An electron outside a charged metal sphere

The sphere has radius a = 15 and charge 2, and the electron has ℓ = 0. At height z, with the centrifugal term included, v = 0.25/z − 0.25/(z + 30) − 7.5/(z + 15)² + 2/(z + 15). In atomic units H = −½ d²/dz² + V on the continuum z > 0, with a hard wall at 0 and V = −v. Enclose E, the lowest level.

Bounds are rounded outwards (lower ones down, upper ones up). Gaps and percentages come from the printed numbers.

Near 0, v ≈ 0.25/z + 11/120, and far out v ≈ 2/(z + 15) + 1687.5/(z + 15)⁴.

The positive function ψ = z (z + 16)^(3.2) exp(−0.45z) has
  Hψ/ψ = V − 0.10125 + 0.25/z + 1.64/(z + 16) − 3.52/(z + 16)².
Interval arithmetic shows that this exceeds −0.106 everywhere, so by Barta's theorem E does too.
Some values, each from the unrounded v:
z | z·v | V | Hψ/ψ
0.1 | 0.259 | −2.59 | −0.104
0.5 | 0.295 | −0.590 | −0.104
1 | 0.338 | −0.338 | −0.105
2 | 0.418 | −0.209 | −0.105
4 | 0.559 | −0.140 | −0.105
5 | 0.621 | −0.124 | −0.105
7 | 0.731 | −0.104 | −0.105
10 | 0.868 | −0.0868 | −0.105
20 | 1.17 | −0.0585 | −0.104

Temple's E ≥ ⟨H⟩ − variance/(ρ − ⟨H⟩) needs a floor ρ under all but one level. Counting nodes in a staircase below V gives ρ = −0.06. The trial φ = z (1 + 0.12z)exp(−0.37z) has Hφ = z (−0.00965 − 0.008214z)exp(−0.37z) + (V + 0.25/z)φ, so ⟨H⟩ ≈ 0.0428 − 0.1479 = −0.1051, the first term being kinetic, with variance 1.01e-6. Subtracting 1.01e-6/0.0451 gives E ≥ −0.1052.

Lehmann's and Ritz's bounds from z (1 + (α − 0.25)z)exp(−αz), with a geometric sequence of α chosen afresh in each row. The moments (uncertified) are Ritz's, and the variance is that of the mixture with the highest Temple bound. Gaps are relative to the binding at the best upper bound.
functions | first α | ratio | ⟨z⟩ | ⟨v⟩ | variance | lower | upper | gap/binding | seconds, given the α
1 | 0.37 | – | 5.00 | 0.148 | 1.0e-6 | −0.105121 | −0.105098 | 2.2e-4 | 0.01
2 | 0.39 | 1.3 | 4.94 | 0.149 | 6.4e-8 | −0.1051131 | −0.1051119 | 1.1e-5 | 0.02
3 | 0.33 | 1.2 | 4.93 | 0.149 | 5.2e-8 | −0.10511297 | −0.10511283 | 1.3e-6 | 0.02
5 | 0.3 | 1.3 | 4.93 | 0.149 | 1.6e-9 | −0.1051128844 | −0.1051128799 | 4.3e-8 | 0.03

So −0.1051128844 ≤ E ≤ −0.1051128799. Half of the variance comes from z < 10 with one function, and from z < 17 with 5. Relative to the binding energy, the earlier lower bound falls short of the best upper one by 0.84% (Barta). The state is bound by about 2860 meV, 0.26 nm above the wall on average.

Some low levels:
level | lower | upper
1 | −0.10512 | −0.10511
2 | −0.05924 | −0.05923
3 | −0.04104 | −0.04102
4 | −0.03068 | −0.03067